Adsorption–desorption dynamics of a lattice gas with excluded distances

Each site of an infinite chain is empty (0) or holds a particle (1). There may be no pair of particles at distance 3. A configuration's weight has a factor 2 for each particle and 2 for each pair of particles at distance 1. A particle leaves at rate 1, and an empty site fills at the rate new weight/old weight. Bound the generator's gap Δ in equilibrium.

All bounds are rounded outwards (lower ones down, upper ones up). The factor after “at least” comes from the printed bounds, and is rounded down.

Minus the generator is H = Σhᵢ, where hᵢ flips site i (the dot), and is a projector times the sum g of its two rates:
context | 0 → 1 | 1 → 0 | g
000·000 000·010 010·000 010·010 | 2 | 1 | 3
000·100 000·110 001·000 011·000 | 4 | 1 | 5
001·100 | 8 | 1 | 9
Elsewhere its value is forced.
The moves connect all fillings of 4 or more sites, so only constants are invariant.

Path coupling gives Δ ≥ κ if a one-site difference between two copies always heals faster, by κ, than it spreads. It spreads to a neighbour at the difference of that neighbour's two flip rates. The worst contexts, one for each net rate:
context | healing rate | spreading rates at offsets −3,−2,−1,1,2,3 | net
000000·000001 | 3 | 2, 0, 2, 2, 0, 0 | −3
000000·000000 | 3 | 2, 0, 2, 2, 0, 2 | −5
000000·010000 | 3 | 2, 0, 0, 4, 0, 4 | −7
000010·000100 | 3 | 4, 0, 4, 0, 0, 4 | −9
001010·010100 | 3 | 8, 0, 0, 0, 0, 8 | −13
So it fails.

On 2 free sites (in parentheses) between fixed ones, the nonzero blocks of H are
000(00,01,10,11)000: [[4,−2,−2,0], [−1,5,0,−4], [−1,0,5,−4], [0,−1,−1,2]], characteristic polynomial x(x − 5)(x² − 11x + 26), eigenvalues 0, (11 − √17)/2, 5, (11 + √17)/2
000(00,10)001 (and 11 more with this spectrum): [[2,−2], [−1,1]], eigenvalues 0, 3
000(00,01,10,11)100 (and 1 more with this spectrum): [[6,−4,−2,0], [−1,5,0,−4], [−1,0,9,−8], [0,−1,−1,2]], characteristic polynomial x(x − 7)(x² − 15x + 46), eigenvalues 0, (15 − √41)/2, 7, (15 + √41)/2
000(00,01)110 (and 5 more with this spectrum): [[4,−4], [−1,1]], eigenvalues 0, 5

On 3 free sites, the slowest blocks of H are
000(000,001,010,011,100,101,110,111)000: [[6,−2,−2,0,−2,0,0,0], [−1,7,0,−4,0,−2,0,0], [−1,0,9,−4,0,0,−4,0], [0,−1,−1,6,0,0,0,−4], [−1,0,0,0,7,−2,−4,0], [0,−1,0,0,−1,10,0,−8], [0,0,−1,0,−1,0,6,−4], [0,0,0,−1,0,−1,−1,3]], characteristic polynomial x(x² − 13x + 38)(x⁵ − 41x⁴ + 647x³ − 4895x² + 17692x − 24308), eigenvalues 0, 3.83, (13 − √17)/2, 6.15, 7.56, …
000(000,010,100,110)001 (and 1 more with this spectrum): [[4,−2,−2,0], [−1,5,0,−4], [−1,0,5,−4], [0,−1,−1,2]], characteristic polynomial x(x − 5)(x² − 11x + 26), eigenvalues 0, (11 − √17)/2, 5, (11 + √17)/2
000(000,001,100,101)010 (and 2 more with this spectrum): [[4,−2,−2,0], [−1,3,0,−2], [−1,0,3,−2], [0,−1,−1,2]], eigenvalues 0, 3 (×2), 6
000(000,100)011 (and 14 more with this spectrum): [[2,−2], [−1,1]], eigenvalues 0, 3

The transfer matrix on 000, 001, 010, 011, 100, 101, 110, 111 is [[1,2,0,0,0,0,0,0], [0,0,1,4,0,0,0,0], [0,0,0,0,1,2,0,0], [0,0,0,0,0,0,1,4], [1,0,0,0,0,0,0,0], [0,0,1,0,0,0,0,0], [0,0,0,0,1,0,0,0], [0,0,0,0,0,0,1,0]]. From x⁸ − x⁷ − 2x⁶ + 2x⁵ − 2x⁴ − 8x³ − 32x² + 16x + 64 = 0 its top eigenvalue is 2.223, with left vector (1, 0.8997, 0.6799, 1.619, 1.223, 0.6117, 2.039, 2.913) and right (1, 0.6115, 0.3400, 0.2548, 0.4498, 0.1529, 0.2024, 0.09103). Unrounded, these give P(0000) = 0.128, P(0001) = 0.157, P(0010) = 0.039, P(0011) = 0.117, P(0100) = 0.039, P(0101) = 0.027, P(0110) = 0.042, P(0111) = 0.075, P(1000) = 0.157, P(1010) = 0.027, P(1100) = 0.117, P(1110) = 0.075.

Upper bounds. A test function Σₓe^(ikx)uₓ gives Δ ≤ f/S, its Dirichlet form over its variance, per site. Below, [w] is 1 where the string w occurs and 0 elsewhere. For u = [0] at k = π/3, f sums probability × rate × |change|² over one direction of each move that contributes: (1→0) 0.3759 × 1 × 1. S is the Fourier sum of the covariances at all distances, and both come from unrounded values. The best few distinct bounds from each length of string, with k the best multiple of π/2 or π/3 for each u:
u | mean | covariance at distance 0, 1, … | k | S | f | Δ ≤
[0] | 0.624 | 0.235, 0.0515, −0.0393 | π/3 | 1.304 | 0.3759 | 0.289
[00] | 0.441 | 0.247, 0.0900, −0.0665 | π/3 | 1.404 | 0.4320 | 0.308
[01] | 0.183 | 0.150, −0.0335, −0.00692 | π/3 | 0.3829 | 0.2586 | 0.676
[000] | 0.284 | 0.204, 0.0470, −0.0234 | π/3 | 0.771 | 0.434 | 0.563
[001] | 0.157 | 0.132, −0.0245, −0.0245 | π/3 | 0.393 | 0.199 | 0.507
[0001] | 0.157 | 0.132, −0.0245, −0.0245, −0.0245 | π/3 | 0.393 | 0.199 | 0.507
Optimizing u on 4, 5, 6, 7, 9 sites (4, 6, 9, 18, 50 parameters, 0.09 s) gives Δ ≤ 0.258, 0.255, 0.252, 0.203, 0.202 at k = π/3.

Lower bounds. Let εₘ be the least nonzero level of m consecutive terms with the worst fixed boundary. Terms more than 3 apart commute, so their products are ≥ 0, and ‖h‖ ≤ 9. Squaring the block and adding its translates, as Knabe did, then gives Δ ≥ (mεₘ − 3² × 9)/(m − 3), which no length below makes positive. More flexibly, a semidefinite program makes Σᵢⱼhᵢhⱼ/(m − |i − j|) − γΣhᵢ/m + Y⊗1 − 1⊗Y ≥ 0 on the block, where Y acts on the excited states of m − 1 terms, within each class of strings that they connect. Over all translates Y cancels and only distant products are missing, so H² ≥ γH and Δ ≥ γ.
m | largest matrix | εₘ ≥ | that boundary | unknowns in Y | γ | seconds
4 | 12 | 0.9808 | 000…000 | 109 | fails (≈ −2.7) | 0.08
5 | 18 | 0.7311 | 000…100 | 341 | fails (≈ −2.6) | 0.2
6 | 27 | 0.6832 | 000…000 | 974 | fails (≈ −2.5) | 0.6
7 | 45 | 0.5866 | 000…010 | 2660 | fails (≈ −0.22) | 5
8 | 75 | 0.5694 | 000…000 | 7198 | fails (≈ −0.16) | 65
9 | 125 | 0.5155 | 010…010 | – | not run | 0.2

So Δ ≤ 0.202, and none of these lower bounds is positive. The level ε₉ exceeds Δ by a factor of at least 2.5.